The saturation field of the spin-½ Ising–Heisenberg bond-alternating chain

Each cell n ∈ ℤ has spins aₙ and bₙ of length ½ (ħ = 1), and

H = H₀ − h Sᶻ_total, with H₀ = Σₙ [aₙ·bₙ − bᶻₙaᶻₙ₊₁].

Bracket h_sat, the least h at which the polarized state is a ground state.

Bounds and percentage ranges are rounded outwards (lower ends down, upper ends up). Excesses come from the printed numbers.

The polarized state has ⟨H₀⟩ = 1/4 − 1/4 = 0 per cell. A magnon (one spin lowered by a step) of momentum k costs an eigenvalue of h + T, where the Hermitian matrix T has

T_aa = 0, T_bb = 0, T_ab = 0.5.

At every k, det(h + T) = (h − 0.5)(h + 0.5). The largest root in h is the same at every k (a flat band). Below it a magnon lowers the energy, so h_sat ≥ h₁ = 0.5.

For each spin let ν = ½ − Sᶻ and β = S⁺. Then, summing the quadratic form over sites, H = const + β†(h + T)β + V, with

V = Σₙ [ν(aₙ)ν(bₙ) − ν(bₙ)ν(aₙ₊₁)].

At h = 0.5, with |A|² = A†A, β†(h + T)β = Σₙ [(1/2) |a⁺ₙ + b⁺ₙ|²]. Magnons attract through ν(bₙ)ν(aₙ₊₁), so h₁ might not suffice.

N magnons that change H₀ by E prove h_sat ≥ −E/N. On Bloch sums of the magnon pairs a₁a₂, a₁b₂, b₁a₂ and b₁b₂ with momentum 0, H₀ changes by [[0, 0.5, 0.5, 0], [0.5, 0, 0, 0.5], [0.5, 0, −1, 0.5], [0, 0.5, 0.5, 0]], with lowest level at most −1.4516, so h_sat ≥ 0.7258, above h₁. Each row below limits the span from the first magnon to the last, in sites ordered a₁, b₁, a₂, …, which cramps the larger N.

N | greatest span | states | momentum | mean span | h_sat ≥ | above h₁?
2 | 48 | 96 | 0 | 1.4 | 0.72580 | yes
3 | 24 | 552 | 0 | 3.6 | 0.72204 | yes
4 | 16 | 1120 | 0 | 5.5 | 0.74618 | yes
5 | 12 | 990 | 0 | 7.5 | 0.74985 | yes
6 | 12 | 1584 | 0 | 9.5 | 0.75666 | yes

The six magnons favour b₁a₂b₃a₄b₅a₆ (15%), b₁a₂a₃a₄b₅a₆ (4.4%) and b₁a₂b₃b₄b₅a₆ (4.4%), with the rest spread over other configurations. A matrix-product state of bond dimension 16 has ⟨H₀⟩ ≤ −0.781772 and ⟨Sᶻ⟩ ≥ −0.000001 per cell, which gives h_sat ≥ (0 + 0.781772)/(1 + 0.000001) ≥ 0.78177.

From above, H is the sum of the translates of

K = a₁·b₁ − bᶻ₁aᶻ₂ − h[(1/2) (aᶻ₁ + aᶻ₂) + bᶻ₁],

whose polarized state lies below all its states with 1, 2 and 3 magnons beyond h ≈ 1.36603, 0.608 and 0.000, so h_sat ≤ 1.367. Longer runs of sites, and added terms that cancel between translates, give these upper bounds:

best cluster tried of each length | equal shares | best terms added | excess over 0.78177 | time
a₁b₁a₂ | 1.367 | 0.810 | 3.6% | 0.02 s
a₁…b₂ | 0.810 | 0.810 | 3.6% | 0.03 s
a₁…a₃ | 1.094 | 0.7887 | 0.89% | 0.04 s
a₁…b₃ | 0.797 | 0.7887 | 0.89% | 0.05 s
a₁…a₄ | 1.00001 | 0.7840 | 0.29% | 0.09 s
a₁…b₄ | 0.792 | 0.7840 | 0.29% | 0.2 s
a₁…a₅ | 0.953 | 0.78254 | 0.098% | 2 s

So 0.78177 ≤ h_sat ≤ 0.78254, which exceeds h₁ by 56.3 to 56.6%. The lower bound comes from the matrix-product state, and the upper from the row a₁…a₅, by separate certificates that are not printed.

With coupling g on bᶻₙaᶻₙ₊₁, and 2, 3 and 4 magnons kept within spans of only 32, 16 and 10 sites, which can understate or hide their binding:

g | h₁ | reached at | from 2 to 4 magnons | best upper bound on a₁…b₄
−0.25 | 0.875 | every k | 0.9253 (N = 4) | 0.9395
−0.5 | 0.75 | every k | 0.8576 (N = 4) | 0.8830
−1.5 | 0.25 | every k | 0.6719 (N = 4) | 0.7071